Hydrogen in a lens-shaped cavity and an electric field

Hard paraboloids keep an electron to r + z < 4 and r − z < 12, with H = −½∇² − 1/r − 0.05z, in atomic units. Enclose E, the lowest level with L_z = 2, in the 3D continuum.

Bounds are rounded outwards (lower ones down, upper ones up), as are the least and greatest ratios before they are added. Gaps come from the printed numbers.

The cavity runs from z = −6 to 2, so the free atom gives E ≥ −1/18 − 0.1.

With ξ = r + z, η = r − z and ψ = (x + iy)² f(ξ)g(η), r(H − ε)ψ/ψ = α(ξ) + β(η) − 1, where
  αf = −ξf″ − 3f′ + (−0.0125ξ² − ½εξ)f,
  βg = −ηg″ − 3g′ + (0.0125η² − ½εη)g.
For positive f and g that vanish at the wall, min α + min β ≥ 1 proves E ≥ ε, and max α + max β ≤ 1 proves E ≤ ε, since (H − ε)ψ/ψ then has one sign (Barta). Put ξ = 4t in f and η = 12t in g, with derivatives in t from now on. When a quotient's numerator and denominator are expanded in t^j(1 − t)^(n − j), it is a weighted mean of the ratios of their coefficients.

At ε = 0.43:
  αf = −0.25t f″ − 0.75f′ − (0.86t + 0.2t²)f, and a finite α needs f″(1) = −3f′(1),
  f = (1 − t)(44 − 29t − 2t² + 3t³) = 44 − 73t + 27t² + 5t³ − 3t⁴,
  α = (54.75 − 37.09t − 1.86t² + 7.52t³ − 2.18t⁴ − 0.6t⁵)/(44 − 29t − 2t² + 3t³),
  with ratios 54.75/44 ≈ 1.2443, 236.66/191 ≈ 1.2391, 397.28/322 ≈ 1.2338, 326.9/263 ≈ 1.2430, 132.67/104 ≈ 1.2757, 20.54/16 ≈ 1.2838.
  3βg = −0.25t g″ − 0.75g′ − (7.74t − 5.4t²)g, and a finite β needs g″(1) = −3g′(1),
  g = (1 − t)(3 + 5t − 9t² + 5t⁴ − 2t⁵) = 3 + 2t − 14t² + 9t³ + 5t⁴ − 7t⁵ + 2t⁶,
  β = (−1.5 + 3.28t − 29.75t² + 59.41t³ − 24.6t⁴ − 38.7t⁵ + 42.48t⁶ − 10.8t⁷)/[3(3 + 5t − 9t² + 5t⁴ − 2t⁵)],
  with ratios −1.5/9 ≈ −0.1667, −7.22/78 ≈ −0.0926, −41.57/252 ≈ −0.1650, −92.64/405 ≈ −0.2287, −71.36/360 ≈ −0.1982, −35.84/183 ≈ −0.1958, −10.65/51 ≈ −0.2088, −0.18/6 ≈ −0.0300.
Since 1.233 − 0.229 > 1, E ≥ 0.43.

At ε = 0.49:
  αf = −0.25t f″ − 0.75f′ − (0.98t + 0.2t²)f,
  f = (1 − t)(5 − 2t − 2t² + t³) = 5 − 7t + 3t³ − t⁴,
  α = (5.25 + 0.35t − 5.04t² + 2.36t³ − 0.58t⁴ − 0.2t⁵)/(5 − 2t − 2t² + t³),
  with ratios 5.25/5 ≈ 1.0500, 26.6/23 ≈ 1.1565, 48.86/40 ≈ 1.2215, 41.84/33 ≈ 1.2679, 16.67/13 ≈ 1.2823, 2.14/2 ≈ 1.0700.
  12βg = −t g″ − 3g′ − (35.28t − 21.6t²)g,
  g = (1 − t)(2 + 5t − 3t² − 8t³ + 8t⁴ − 2t⁵) = 2 + 3t − 8t² − 5t³ + 16t⁴ − 10t⁵ + 2t⁶,
  β = (−9 − 15.56t − 3.2t² − 40.16t³ + 313.44t⁴ − 455.04t⁵ + 243.36t⁶ − 43.2t⁷)/[12(2 + 5t − 3t² − 8t³ + 8t⁴ − 2t⁵)],
  with ratios −9/24 ≈ −0.3750, −78.56/228 ≈ −0.3446, −285.56/828 ≈ −0.3449, −604.56/1464 ≈ −0.4130, −505.4/1392 ≈ −0.3631, −210.08/732 ≈ −0.2870, −59.4/204 ≈ −0.2912, −9.36/24 ≈ −0.3900.
Since 1.283 − 0.286 < 1, E ≤ 0.49.

Polynomials fitted to flatten α and β do better, and are checked exactly. Numerical solutions guide the fits and each ε. The ranges are taken at ε ≈ E, and gaps are relative to the rise 0.503 above the free level. Degree 2 gave no enclosure.
degree | range of α | range of β | lower | upper | relative gap | seconds
3 | 0.16 | 0.73 | 0.41 | 0.70 | 0.58 | 0.1
4 | 0.011 | 0.074 | 0.436 | 0.468 | 0.064 | 0.2
6 | 2.6e-5 | 0.011 | 0.4458 | 0.4489 | 0.0062 | 0.1
8 | 4.1e-7 | 7.0e-4 | 0.44717 | 0.44737 | 4.0e-4 | 0.1
11 | 9.7e-11 | 2.6e-6 | 0.44726398 | 0.44726470 | 1.4e-6 | 0.2
15 | 9.0e-15 | 9.0e-10 | 0.44726434121 | 0.44726434147 | 5.2e-10 | 0.2
α and β approach the separation constants 1.230 and −0.230 (uncertified).

Varying the limit on r + z:
limit on r + z | lower | upper
2.8 | 0.679356 | 0.679357
3.6 | 0.510050 | 0.510051
4 | 0.447264 | 0.447265
5.6 | 0.274123 | 0.274124